From DQG towards DQG+T1+T2, one inequality at a time: H₂NNCO, (6e, 6o)

The model geometry is Cs, with these bond lengths in Å: C–O 1.16; C–N1 1.19; N1–N2 1.38; N2–H1, N2–H2 1.02. Angles: C–N1–N2 142°, O–C–N1 164°, H1–N2–N1 108°. Dihedrals: C–N1–N2–H1 121°, O–C–N1–N2 180°. H is the Coulomb Hamiltonian of 6 electrons in the 6 natural orbitals of a ¹A′ CASSCF/cc-pVDZ solution, with 12 inner orbitals (10 a′, 2 a″) kept full. This finite model is defined by its integrals in double precision, and its lower bounds say nothing about the continuum.

Orbitals (Cs labels; main atomic weights):
1 (a′): σ(C–O); O 2p 64%, C 2p 20%
2 (a″): π(C–O); O 2p 81%, C 2p 12%
3 (a′): π(C–O); O 2p 78%, C 2p 15%
4 (a′): π*(C–O, C–N1); C 2p 48%, O 2p 18%, non-valence 19%
5 (a″): π*(C–O, C–N1); C 2p 46%, N1 2p 15%, non-valence 24%
6 (a′): σ*(C–O); C 2s 35%, O 2p 21%, C 2p 16%, non-valence 14%

The determinant Φ with occupations |222000⟩ lies at −222.7512 hartree. E is H's lowest singlet eigenvalue, in millihartree (mEh) from there, and −E will be called the correlation energy. Starting from the DQG lower bound, how much does each short violated inequality of type T1 or T2 buy?

Energy bounds are rounded outwards (lower ones down, upper ones up). The gaps and percentages that follow come from the printed numbers.

⟨H⟩ is linear in the one- and two-electron density matrices (the moments), so its minimum under conditions that every state obeys is a lower bound, here certified in interval arithmetic. The minimizing moments are called the optimum. With annihilators a, occupations n = a†a and their total N, ⟨B†B⟩ ≥ 0 for any linear combination B of monomials aa (D), a†a† (Q) or a†a (G). For aaa (T1) or a†aa (T2), the three-electron terms cancel in ⟨B†B + BB†⟩ ≥ 0. The moments are spin-invariant, and obey the sum rules ⟨X(N − 6)⟩ = ⟨XS_z⟩ = 0 for X = 1 or a†a.

Full CI (95 ¹A′ functions) gives a state Ψ with the leading weights |222000⟩ 0.957, |211110⟩ 0.011, |220200⟩ 0.0077, |121101⟩ 0.0064, |202020⟩ 0.0062, |112011⟩ 0.0059 and occupations 1.980, 1.968, 1.965, 0.035, 0.032, 0.020. Ψ proves E ≤ −111.138 and is numerically exact, so a lower bound's gap to that is its own slack. DQG gives E ≥ −113.85, a gap of 2.4% of the correlation energy, and DQG+T1+T2 gives E ≥ −111.532 (0.35%, in 0.8 s). Each step below finds a few monomials that expose a violation in the last optimum, imposes the condition on all their combinations (a small block of its matrix), and minimizes again. Progress is given as a share of the way from DQG to DQG+T1+T2. Moments are uncertified, and those of the DQG optimum include the occupations 1.978, 1.966, 1.962, 0.038, 0.034, 0.022.

Step 1. The optimum violates T1 on orbitals 1 [σ(C–O)], 3 [π(C–O)], 4 [π*(C–O, C–N1)] and 6 [σ*(C–O)]. Take B₁ = a₆↑a₄↑a₁↓ and B₂ = a₄↓a₄↑a₃↑ (braces are anticommutators).
rounded mean of | Ψ | DQG
{B₁†, B₁} = n₁↓n₄↑n₆↑ + (1−n₁↓)(1−n₄↑)(1−n₆↑) = 1 − n₁↓ − n₄↑ − n₆↑ + n₁↓n₄↑ + n₁↓n₆↑ + n₄↑n₆↑ | 0.0050 | 0.0049
{B₂†, B₂} = n₃↑n₄↑n₄↓ + (1−n₃↑)(1−n₄↑)(1−n₄↓) | 0.0005 | −0.0003
{B₁†, B₂} = [n₄↑ + (1−n₄↑)]a†₁↓a†₆↑a₄↓a₃↑ = a†₁↓a†₆↑a₄↓a₃↑ | −0.0008 | −0.0021
The last column's −0.0003 for B₂ is already impossible, and the cross term makes it worse. For B = B₁ + 2B₂, ⟨B†B + BB†⟩ = 0.0049 − 4×0.0003 − 4×0.0021 = −0.0047, against 0.0038 in Ψ. Then E ≥ −113.82, up by 0.03, and 1.3% of the way.

Step 2. The optimum violates T1 on orbitals 1 [σ(C–O)], 2 [π(C–O)], 5 [π*(C–O, C–N1)] and 6 [σ*(C–O)]. Take B₁ = a₆↓a₂↑a₁↑ and B₂ = a₅↑a₂↓a₂↑.
rounded mean of | Ψ | after step 1
{B₁†, B₁} = n₁↑n₂↑n₆↓ + (1−n₁↑)(1−n₂↑)(1−n₆↓) = 1 − n₁↑ − n₂↑ − n₆↓ + n₁↑n₂↑ + n₁↑n₆↓ + n₂↑n₆↓ | 0.0052 | 0.0051
{B₂†, B₂} = n₂↑n₂↓n₅↑ + (1−n₂↑)(1−n₂↓)(1−n₅↑) | 0.0005 | −0.0002
{B₁†, B₂} = −[n₂↑ + (1−n₂↑)]a†₁↑a†₆↓a₅↑a₂↓ = −a†₁↑a†₆↓a₅↑a₂↓ | 0.0007 | 0.0021
The last column's −0.0002 for B₂ is already impossible, and the cross term makes it worse. For B = B₁ − 2B₂, ⟨B†B + BB†⟩ = 0.0051 − 4×0.0002 − 4×0.0021 = −0.0041, against 0.0044 in Ψ. Then E ≥ −113.79, up by 0.03, and 2.6% of the way.

Step 3. The optimum violates T2 on orbitals 1 [σ(C–O)], 3 [π(C–O)], 4 [π*(C–O, C–N1)] and 6 [σ*(C–O)]. Take B₁ = a†₆↓a₆↑a₄↑ and B₂ = a†₃↓a₆↑a₁↑.
rounded mean of | Ψ | after step 2
{B₁†, B₁} = n₄↑n₆↑(1−n₆↓) + (1−n₄↑)(1−n₆↑)n₆↓ = n₆↓ + n₄↑n₆↑ − n₄↑n₆↓ − n₆↑n₆↓ | 0.00509 | 0.00471
{B₂†, B₂} = n₁↑(1−n₃↓)n₆↑ + (1−n₁↑)n₃↓(1−n₆↑) | 0.00062 | 0.00007
{B₁†, B₂} = [n₆↑ + (1−n₆↑)]a†₃↓a†₄↑a₆↓a₁↑ = a†₃↓a†₄↑a₆↓a₁↑ | −0.00076 | −0.00165
In the last column the cross term's size exceeds the Cauchy–Schwarz limit √(0.00471×0.00007) = 0.00057. For B = B₁ + 2B₂, ⟨B†B + BB†⟩ = 0.00471 + 4×0.00007 − 4×0.00165 = −0.00161, against 0.00453 in Ψ. Then E ≥ −113.78, up by 0.01, and 3.0% of the way.

Step 4. The optimum violates T1 on orbitals 1 [σ(C–O)], 2 [π(C–O)], 5 [π*(C–O, C–N1)] and 6 [σ*(C–O)]. Take B₁ = a₆↓a₅↑a₁↑ and B₂ = a₅↓a₅↑a₂↑.
rounded mean of | Ψ | after step 3
{B₁†, B₁} = n₁↑n₅↑n₆↓ + (1−n₁↑)(1−n₅↑)(1−n₆↓) = 1 − n₁↑ − n₅↑ − n₆↓ + n₁↑n₅↑ + n₁↑n₆↓ + n₅↑n₆↓ | 0.0072 | 0.0068
{B₂†, B₂} = n₂↑n₅↑n₅↓ + (1−n₂↑)(1−n₅↑)(1−n₅↓) | 0.0005 | 0.0001
{B₁†, B₂} = [n₅↑ + (1−n₅↑)]a†₁↑a†₆↓a₅↓a₂↑ = a†₁↑a†₆↓a₅↓a₂↑ | 0.0011 | 0.0020
In the last column the cross term's size exceeds the Cauchy–Schwarz limit √(0.0068×0.0001) = 0.0008. For B = B₁ − 3B₂, ⟨B†B + BB†⟩ = 0.0068 + 9×0.0001 − 6×0.0020 = −0.0043, against 0.0051 in Ψ. Then E ≥ −113.77, up by 0.01, and 3.5% of the way.

Step 5. The optimum violates T1 on orbitals 1 [σ(C–O)], 2 [π(C–O)] and 6 [σ*(C–O)]. Take B₁ = a₆↑a₂↓a₂↑ and B₂ = a₆↑a₁↓a₁↑.
rounded mean of | Ψ | after step 4
{B₁†, B₁} = n₂↑n₂↓n₆↑ + (1−n₂↑)(1−n₂↓)(1−n₆↑) = 1 − n₂↑ − n₂↓ − n₆↑ + n₂↑n₂↓ + n₂↑n₆↑ + n₂↓n₆↑ | 0.0133 | 0.0131
{B₂†, B₂} = n₁↑n₁↓n₆↑ + (1−n₁↑)(1−n₁↓)(1−n₆↑) | 0.0006 | −0.0002
{B₁†, B₂} = [n₆↑ + (1−n₆↑)]a†₂↑a†₂↓a₁↓a₁↑ = a†₂↑a†₂↓a₁↓a₁↑ | 0.0017 | 0.0026
The last column's −0.0002 for B₂ is already impossible, and the cross term makes it worse. For B = B₁ − 3B₂, ⟨B†B + BB†⟩ = 0.0131 − 9×0.0002 − 6×0.0026 = −0.0043, against 0.0085 in Ψ. Then E ≥ −113.74, up by 0.03, and 4.7% of the way.

Step 6. The optimum violates T2 on orbitals 1 [σ(C–O)], 3 [π(C–O)], 4 [π*(C–O, C–N1)] and 6 [σ*(C–O)]. Take B₁ = a†₆↓a₆↑a₃↑ and B₂ = a†₄↓a₆↑a₁↑.
rounded mean of | Ψ | after step 5
{B₁†, B₁} = n₃↑n₆↑(1−n₆↓) + (1−n₃↑)(1−n₆↑)n₆↓ = n₆↓ + n₃↑n₆↑ − n₃↑n₆↓ − n₆↑n₆↓ | 0.00740 | 0.00722
{B₂†, B₂} = n₁↑(1−n₄↓)n₆↑ + (1−n₁↑)n₄↓(1−n₆↑) | 0.00069 | 0.00023
{B₁†, B₂} = −[n₆↑ + (1−n₆↑)]a†₃↑a†₄↓a₆↓a₁↑ = −a†₃↑a†₄↓a₆↓a₁↑ | −0.00113 | −0.00204
In the last column the cross term's size exceeds the Cauchy–Schwarz limit √(0.00722×0.00023) = 0.00129. For B = B₁ + 3B₂, ⟨B†B + BB†⟩ = 0.00722 + 9×0.00023 − 6×0.00204 = −0.00295, against 0.00683 in Ψ. Then E ≥ −113.74, with no visible gain.

Step 7. The optimum violates T1 on orbitals 1 [σ(C–O)], 4, 5 [π*(C–O, C–N1)] and 6 [σ*(C–O)]. Take B₁ = a₄↓a₄↑a₁↑, B₂ = a₅↓a₅↑a₁↑ and B₃ = a₆↓a₆↑a₁↑.
rounded mean of | Ψ | after step 6
{B₁†, B₁} = n₁↑n₄↑n₄↓ + (1−n₁↑)(1−n₄↑)(1−n₄↓) = 1 − n₁↑ − n₄↑ − n₄↓ + n₁↑n₄↑ + n₁↑n₄↓ + n₄↑n₄↓ | 0.01446 | 0.01490
{B₂†, B₂} = n₁↑n₅↑n₅↓ + (1−n₁↑)(1−n₅↑)(1−n₅↓) | 0.01321 | 0.01352
{B₃†, B₃} = n₁↑n₆↑n₆↓ + (1−n₁↑)(1−n₆↑)(1−n₆↓) | 0.00061 | 0.00054
{B₁†, B₂} = [n₁↑ + (1−n₁↑)]a†₄↑a†₄↓a₅↓a₅↑ = a†₄↑a†₄↓a₅↓a₅↑ | 0.00177 | 0.00030
{B₁†, B₃} = [n₁↑ + (1−n₁↑)]a†₄↑a†₄↓a₆↓a₆↑ = a†₄↑a†₄↓a₆↓a₆↑ | 0.00196 | 0.00268
{B₂†, B₃} = [n₁↑ + (1−n₁↑)]a†₅↑a†₅↓a₆↓a₆↑ = a†₅↑a†₅↓a₆↓a₆↑ | 0.00181 | 0.00255
For B = B₁ + B₂ − 4B₃, the last column gives ⟨B†B + BB†⟩ = 0.01490 + 0.01352 + 16×0.00054 + 2×0.00030 − 8×0.00268 − 8×0.00255 = −0.00418, against 0.01081 in Ψ. Then E ≥ −113.72, up by 0.02, and 5.6% of the way.

Step 8. The optimum violates T1 on orbitals 1 [σ(C–O)], 2, 3 [π(C–O)] and 6 [σ*(C–O)]. Take B₁ = a₆↑a₃↓a₃↑, B₂ = a₆↑a₂↓a₂↑ and B₃ = a₆↑a₁↓a₁↑.
rounded mean of | Ψ | after step 7
{B₁†, B₁} = n₃↑n₃↓n₆↑ + (1−n₃↑)(1−n₃↓)(1−n₆↑) = 1 − n₃↑ − n₃↓ − n₆↑ + n₃↑n₃↓ + n₃↑n₆↑ + n₃↓n₆↑ | 0.01450 | 0.01458
{B₂†, B₂} = n₂↑n₂↓n₆↑ + (1−n₂↑)(1−n₂↓)(1−n₆↑) | 0.01329 | 0.01362
{B₃†, B₃} = n₁↑n₁↓n₆↑ + (1−n₁↑)(1−n₁↓)(1−n₆↑) | 0.00061 | 0.00047
{B₁†, B₂} = [n₆↑ + (1−n₆↑)]a†₃↑a†₃↓a₂↓a₂↑ = a†₃↑a†₃↓a₂↓a₂↑ | 0.00184 | 0.00042
{B₁†, B₃} = [n₆↑ + (1−n₆↑)]a†₃↑a†₃↓a₁↓a₁↑ = a†₃↑a†₃↓a₁↓a₁↑ | 0.00184 | 0.00273
{B₂†, B₃} = [n₆↑ + (1−n₆↑)]a†₂↑a†₂↓a₁↓a₁↑ = a†₂↑a†₂↓a₁↓a₁↑ | 0.00174 | 0.00252
For B = B₁ + B₂ − 4B₃, the last column gives ⟨B†B + BB†⟩ = 0.01458 + 0.01362 + 16×0.00047 + 2×0.00042 − 8×0.00273 − 8×0.00252 = −0.00544, against 0.01259 in Ψ. Then E ≥ −113.69, up by 0.03, and 6.9% of the way.

Some later steps, taken in the same way:
step | type | the block's lowest eigenvalue | E ≥ | of the way | gap over −E
10 | T1 | −0.00043 | −113.66 | 8.2% | 2.3%
15 | T1 | −0.00024 | −113.55 | 13% | 2.2%
20 | T1 | −0.00014 | −113.46 | 17% | 2.1%
30 | T2 | −0.000048 | −113.40 | 19% | 2.0%
38 | T2 | −0.000014 | −113.38 | 20% | 2.0%

At step 10, withdrawing the block of step 1, 2, 3, 4, 5, 6, 7 or 8 would cost 0.01, under 0.01, under 0.01, under 0.01, under 0.01, under 0.01, 0.03 or 0.03 mEh. After step 38 the search finds nothing more to add. After step 38, the whole matrices still have an eigenvalue of −0.00060 in T1 and −0.00092 in T2.